Pairing of 10 active protons in the orbits above ²⁰⁸Pb: quasi-spin bounds

Above a frozen core, the model keeps three levels (h9/2, f7/2, i13/2) at ε = 0, 0.9, 1.6 MeV, with room for Ω = 5, 4, 7 time-reversed pairs. All 10 protons are paired (seniority 0). With p_j pairs in level j, and S₊ = Σ S_j₊ creating a pair in any state,
H = 1.8 p₂ + 3.2 p₃ − G S₊S₋, G = 0.1 MeV.
Bound the lowest energy E in this sector.

Bounds are rounded outwards (lower ones down, upper ones up), and the terms that go into them to the safe side. Gaps come from the printed numbers, unless stated otherwise.

The levels are quasi-spins 5/2, 2, 7/2, with S_j₊S_j₋ = p_j(Ω_j − p_j + 1). The Fermi sea p = (5, 0, 0) gives E ≤ 0 − 0.1·(5·1) = −0.5. The total quasi-spin is ≤ 8, so its Casimir gives S₊S₋ ≤ 5·12 = 60 and E ≥ 0 − 0.1·60 = −6. The state φ that attains 60 fills each level to 5/16, and has energy (5/16)·29.6 − 6 ≤ 3.250.

Pair vibrations (RPA). Close the lowest level, with five pairs and energy 0. Let b = S_j₋/√Ω_j above and S_j₊/√Ω_j below. Then b†b is at most the number of excitations and [b, b†] ≤ 1, so Bogoliubov's sum of squares for true bosons, if stable, still bounds H from below. Give the bosons the coupling 0.076, and bound the other 0.024 of G by the Casimir. The modes solve
5/z + 4/(1.8 − z) + 7/(3.2 − z) = 1/0.076.
At z = 0.8035 the left side is at most 6.22278 + 4.01405 + 2.92093 < 1/0.076, so this chemical potential is stable, and the root below that is ≤ 0.8035. Its shift from the closed level gives the zero-point energy, so E ≥ 0 − (0.8035 − 0) − 0.024·60 ≥ −2.244.

Barta. No off-diagonal element of H is positive, so E is at least the least local energy Hψ/ψ of any ψ > 0. With the amplitude Π x_j^p_j on each placement of the 5 pairs, Hψ/ψ = Σ 2ε_j p_j − G[5 + (Σ p_j/x_j)(Σ (Ω_j − p_j) x_j)]. For x = 1, 0.292, 0.19, the five lowest of the 20 fillings p and the highest are
(5, 0, 0): 0 − 0.1·(5 + 5·2.498) ≥ −1.749
(0, 4, 1): 10.4 − 0.1·(5 + 18.9618·6.14) ≥ −1.743
(0, 0, 5): 16 − 0.1·(5 + 26.3158·6.548) ≥ −1.732
(0, 3, 2): 11.8 − 0.1·(5 + 20.8003·6.242) ≥ −1.684
(0, 1, 4): 14.6 − 0.1·(5 + 24.4773·6.446) ≥ −1.679
(2, 0, 3): 9.6 − 0.1·(5 + 17.7895·4.928) ≥ 0.333
So E ≥ −1.749.

Two-level pieces. Write H as a sum of two pieces, each with one step of the spectrum and a share of G, so that E is at least the sum of their minima. With q pairs above level k, a piece is tridiagonal in q, for two quasi-spins that Perron–Frobenius makes maximal.
k | piece | quasi-spins | q | lowest ≥
1 | 1.8 q − 0.083 S₊S₋ | 5/2, 11/2 | 0 to 5 | −1.0355
2 | 1.4 q − 0.017 S₊S₋ | 9/2, 7/2 | 0 to 5 | −0.4638
Piece 1 has diagonal (−0.415, 0.223, 1.193, 2.495, 4.129, 6.095) and off-diagonal −0.083·(√55, √160, √243, 16, √175). Shifted by 1.0355, its pivots are 0.621, 0.648, 0.527, 0.355, 0.197, 1.0 > 0.
Piece 2 has diagonal (−0.425, 0.873, 2.239, 3.673, 5.175, 6.745) and off-diagonal −0.017·(√175, √288, √315, 16, √135). Shifted by 0.4638, its pivots are 0.0388, 0.0333, 0.205, 3.69, 5.62, 7.2 > 0.
Summing both, E ≥ −1.500.

Cauchy–Schwarz. With weights w = 0.47, 0.28, 0.25 of sum 1, S₊S₋ ≤ Σ S_j₊S_j₋/w_j, so H ≥ Σ f_j(p_j) with convex f_j:
f₁ = −(0.1/0.47) p(6 − p), increments −1.064, −0.638, −0.213, 0.213, 0.638
f₂ = 1.8 p − (0.1/0.28) p(5 − p), increments 0.371, 1.086, 1.800, 2.514
f₃ = 3.2 p − (0.1/0.25) p(8 − p), increments 0.400, 1.200, 2.000, 2.800, 3.600, 4.400, 5.200
The 5 smallest increments end at 0.371 (next: 0.400) and give p = (4, 1, 0), so E ≥ −1.7022 + 0.3714 + 0 ≥ −1.331.

The projected BCS state (S₁₊ + 0.16 S₂₊ + 0.084 S₃₊)⁵|0⟩/5! has a squared norm of about 1.86, the t⁵ coefficient of (1 + t)⁵ (1 + 0.0256 t)⁴ (1 + 0.007056 t)⁷. It has ⟨p⟩ ≈ 4.48, 0.348, 0.173 and, from unrounded values, Σ 2ε_j⟨p_j⟩ ≤ 1.18104 and ⟨S₊S₋⟩ ≥ 21.98471, so E ≤ 1.18104 − 0.1·21.98471 ≤ −1.0174. Barta's least and greatest local energies Hψ/ψ for a converged ψ > 0 (20 components, 10 ms) give −1.0437 ≤ E ≤ −1.0436, with ⟨p⟩ ≈ 4.47, 0.347, 0.183. That upper bound is a gain of 0.5436 MeV on the sea, of which this projected state misses 4.8%.

The column G = 0.1 gives the gap from each lower bound above to −1.0436, as a share of that gain. The other two use their own gains, and retuned, unrounded bounds.
method | G = 0.025 | G = 0.1 | G = 0.4 | time
Casimir | 8424% | 912% | 59% | <1 ms
bosons | 3.2% | 221% | 32% | 30 ms
Barta | 349% | 130% | 3.0% | 10 ms
two-level pieces | 48% | 84% | 2.0% | 8 ms
Cauchy–Schwarz | 0.18% | 53% | 25% | 30 ms